Is there a gap in a qubit chain with the moves 0011 ↔ 1001 and 1101 ↔ 1110?

Each site of an infinite chain has the states |0⟩, |1⟩, and H = Σhᵢ, where hᵢ acts on 4 consecutive sites as P₁ + P₂ + 2P₃, with orthogonal projectors on
P₁: |0011⟩ − |1001⟩
P₂: |1101⟩ − 2|1110⟩
P₃: the span of |0110⟩, |1011⟩
Bound Δ, the infimum of the positive spectrum over all finite defects and domain walls between zero-energy states.

All bounds are rounded outwards (lower ones down, upper ones up). The percentage width comes from the printed bounds, as does the percentage after “at least”, which is rounded down.

The moves conserve the count N(1). Up to period 3, the repeating patterns on which no term acts are 0, 1 and 01.

Upper bounds. H maps a finite defect in such patterns only to other shapes and positions of it, and any positive level among these is at least Δ (z is the Bloch phase per step, tried at ±1). A search of hundreds of defects for low levels gave these examples:
- …0101 11 000… and …0101 101 000… form a closed class, which stays in place. On it 5H = [[14,−2], [−2,21]]. Here the lowest level is (35 − √65)/10 ≤ 2.694.
- …111 0 111… only hops, in steps of 1. On it 5H = 15 − 2z − 2z⁻¹. At z = 1 this is 11/5.
- …000 11 000… and …000 1001 000… form a closed class, which stays in place. On it 2H = [[5,−1], [−1,1]]. Here the lowest level is (3 − √5)/2 ≤ 0.3820.
- …000 111… reaches more than 1000 shapes. Keeping 3, 10, 40, 200, 1000 of them, always adding the narrowest neighbour (widths up to 4, 6, 9, 11, 13), and minimizing ⟨H²⟩/⟨H⟩, which ignores zero modes, gives Δ ≤ 0.189, 0.172, 0.1637, 0.1637, 0.1637.

On 5 sites, h₁+h₂ splits the strings on which it acts into connected classes:
00011 01001 (and 1 more with this spectrum): [[1,−1], [−1,1]]/2, eigenvalues 0, 1
00110 10010: [[5,−1], [−1,1]]/2, characteristic polynomial x² − 3x + 1, eigenvalues (3 − √5)/2, (3 + √5)/2
00111 10011 11001: [[1,−1,0], [−1,2,−1], [0,−1,1]]/2, eigenvalues 0, 1/2, 3/2
01011 (and 2 more with this spectrum): 2
01101 01110: [[11,−2], [−2,4]]/5, characteristic polynomial 5x² − 15x + 8, eigenvalues (15 − √65)/10, (15 + √65)/10
10110: 4
11011 11101 11110: [[11,−2,0], [−2,5,−2], [0,−2,4]]/5, characteristic polynomial 25x³ − 100x² + 111x − 32, eigenvalues 0.451, 1.22, 2.33

On 7 sites, h₁+h₂+h₃+h₄ has these lowest classes:
0000111 0010011 0011001 1000011 1001001: [[1,−1,0,0,0], [−1,2,−1,0,0], [0,−1,6,0,−1], [0,0,0,1,−1], [0,0,−1,−1,2]]/2, characteristic polynomial (4x² − 6x + 1)(4x³ − 18x² + 17x − 2), eigenvalues 0.137, (3 − √5)/4, 1.13, (3 + √5)/4, …
0001111 0100111 0110011 0110101 0111001: [[5,−5,0,0,0], [−5,10,−5,0,0], [0,−5,30,0,−5], [0,0,0,22,−4], [0,0,−5,−4,13]]/10, characteristic polynomial (x − 1)(20x⁴ − 140x³ + 314x² − 238x + 31), eigenvalues 0.163, 1, 1.26, 2.32, …
0011010 0011100 1001010 1001100 1100100: [[27,−4,−5,0,0], [−4,13,0,−5,0], [−5,0,5,0,0], [0,−5,0,30,−5], [0,0,0,−5,5]]/10, characteristic polynomial 40x⁵ − 320x⁴ + 874x³ − 956x² + 417x − 62, eigenvalues 0.376, 0.399, 1.11, 2.87, …
the 10 strings connected to 0011011: eigenvalues 0.0607, 0.389, 0.734, 1.27, …
the 12 strings connected to 0011111: eigenvalues 0.0758, 0.474, 0.526, 0.729, …
1000111 1010011 1011001: [[1,−1,0], [−1,2,−1], [0,−1,9]]/2, characteristic polynomial 4x³ − 24x² + 27x − 4, eigenvalues 0.174, 1.25, 4.57

Lower bounds. Let εₘ be the least nonzero level of m consecutive terms with open ends. Terms more than 3 apart commute, so their products are ≥ 0, and ‖h‖ ≤ 2. Squaring the block and adding its translates, as Knabe did, then gives Δ ≥ (mεₘ − 3² × 2)/(m − 3), which no length below makes positive. More flexibly, a semidefinite program makes Σᵢⱼhᵢhⱼ/(m − |i − j|) − γΣhᵢ/m + Y⊗1 − 1⊗Y ≥ 0 on the block, where Y acts on the excited states of m − 1 terms, within each class of strings that they connect. Over all translates Y cancels and only distant products are missing, so H² ≥ γH and Δ ≥ γ.
m | largest matrix | εₘ ≥ | in the class of | unknowns in Y | γ | seconds
4 | 12 | 0.0607 | 0011011 | 75 | fails (≈ −0.44) | 0.06
5 | 22 | 0.0607 | 00110110 | 281 | 0.1599 | 0.3
6 | 45 | 0.0320 | 000011111 | 934 | 0.1610 | 0.7
7 | 102 | 0.0607 | 0011011000 | – | not run | 0.07
8 | 182 | 0.0607 | 00110110000 | – | not run | 0.1

What mattered at m = 6. Each version of that inequality is limited by a worst block state (uncertified), whose products at distance 0, 1, … add up to about the best γ, in units of its energy. With Y = 0 it has ≈0, ≈0, 9, 9, 11, 71% of its energy on successive terms (averaged over degenerate states), whereas Y forces equal shares.
version | % of its energy in the leading parts of h | products by distance | γ
Y = 0 | P₁: 82, P₃: 18 | 1.181, 0.093, −0.757, −1.009, ≈0, ≈0 | none
no products beyond distance 3 | P₁: 90, P₃: 8, P₂: 2 | 1.0799, −0.5178, −0.1741, −0.3767 | 0.0112
full | P₁: 87, P₃: 12, the rest: 1 | 1.122, −0.447, −0.561, 0.047, 0.001, 0.0004 | 0.1610

So 0.1610 ≤ Δ ≤ 0.1637, a width of 1.6% of the upper bound. The level ε₈ ≤ 0.0608, with 27, 1, 60, 12, ≈0, ≈0, ≈0, ≈0% of its energy on successive terms (averaged over its degenerate states), lies at least 62% below Δ: the ends put it inside the bulk gap.